Two electrons in a triple well, in one dimension

Two electrons (ħ = m = 1) move in the continuum on the whole line, in the potential v(x) = −2 exp(−(x + 2.5)²) − 3 exp(−x²) − 2 exp(−(x − 2.5)²). They have the softened Coulomb repulsion w(r) = 1/√(r² + 1). E is the lowest singlet, and E′ the lowest triplet.

Bounds, including those on v and orbital energies, are rounded outwards (lower ones down, upper ones up). Gaps come from the printed numbers.

Cutting the line at ±8 with Neumann conditions can only lower E, and v ≥ −0.001 outside. With one or two electrons out there, their repulsion dropped and the rest bounded as below, the energy is at least −2.049 − 0.001 = −2.050 or −2 × 0.001 = −0.002. So a lower bound for |x| < 8 holds on the whole line, up to −2.050.

Inside the cuts, orbitals 1 to 5 have energies of at least −2.049, −1.297, −1.183, −0.442, −0.027. Dropping w gives E ≥ −2 × 2.049 = −4.098.

A preliminary trial state gives E ≤ −3.32. Bazley's inequality w ≥ P[P(w + c)⁻¹P]⁻¹P − c holds for any projection P and shift c > 0. If P keeps the orbital products with energy under the cutoff −3.32 + c, all others stay at or above −3.32, and a finite matrix gives the bound. For the orbitals (1,1) alone, ⟨w⟩ ≈ 0.807 would become 1/0.6747 − 0.7 ≈ 0.782 at c = 0.7. The cutoff −2.62 keeps (1,1), (1,2) and (1,3), where 1/(w + 0.7) ≈ [[0.675, 0, −0.064], [0, 0.863, 0], [−0.064, 0, 0.898]]. From unrounded entries and orbital energies, H becomes [[−3.305, 0, 0.106], [0, −2.887, 0], [0.106, 0, −2.810]], which gives −3.327. The best trial state's main configurations in the first eight orbitals have these uncertified weights.
orbitals | energy | in that matrix's lowest state | in the best trial state (hard-wall orbitals)
(1,1) | −2 × 2.049 = −4.098 | 0.9600 | 0.9534
(1,3) | −2.049 − 1.183 = −3.232 | 0.0400 | 0.0428
(2,2) | −2 × 1.297 = −2.594 | left out | 0.0018
(2,4) | −1.297 − 0.442 = −1.739 | left out | 0.0008
(4,4) | −2 × 0.442 = −0.884 | left out | 0.0003
(1,5) | −2.049 − 0.027 = −2.076 | left out | 0.0003
all others | – | under 0.0005 | 0.0006

Rayleigh–Ritz with walls at ±8 gives upper bounds, and gaps are relative to w's effect, 0.777.
c | cutoff | Neumann states | lower | upper | gap | time
0.7 | −2.62 | 3 | −3.327 | −3.313 | 1.8% | 30 ms
1.5 | −1.82 | 10 | −3.3231 | −3.3170 | 0.79% | 40 ms
3 | −0.32 | 31 | −3.3216 | −3.3204 | 0.15% | 40 ms
5 | 1.68 | 77 | −3.32132 | −3.32110 | 0.028% | 50 ms
10 | 6.68 | 186 | −3.321259 | −3.321241 | 0.0023% | 80 ms
So −3.321259 ≤ E ≤ −3.321241. Removing one electron leaves one electron in [−2.04867, −2.04866], costing 1.272571 to 1.272599.

The same method encloses the other state.
state | bound without w (inside the cuts) | main orbitals and weight | lower | upper | minus E
lowest triplet | −3.346 | (1,2), 98% | −2.9436862 | −2.9436828 | [0.3775548, 0.3775762]

Other repulsions give:
w | E | E′ − E
0.1/√(r² + 1) | [−4.01686, −4.01685] | [0.71303, 0.71305]
0.25/√(r² + 1) | [−3.89705, −3.89704] | [0.65517, 0.65519]
0.5/√(r² + 1) | [−3.70015, −3.70014] | [0.55977, 0.55979]
1.5/√(r² + 1) | [−2.97636, −2.97635] | [0.22139, 0.22142]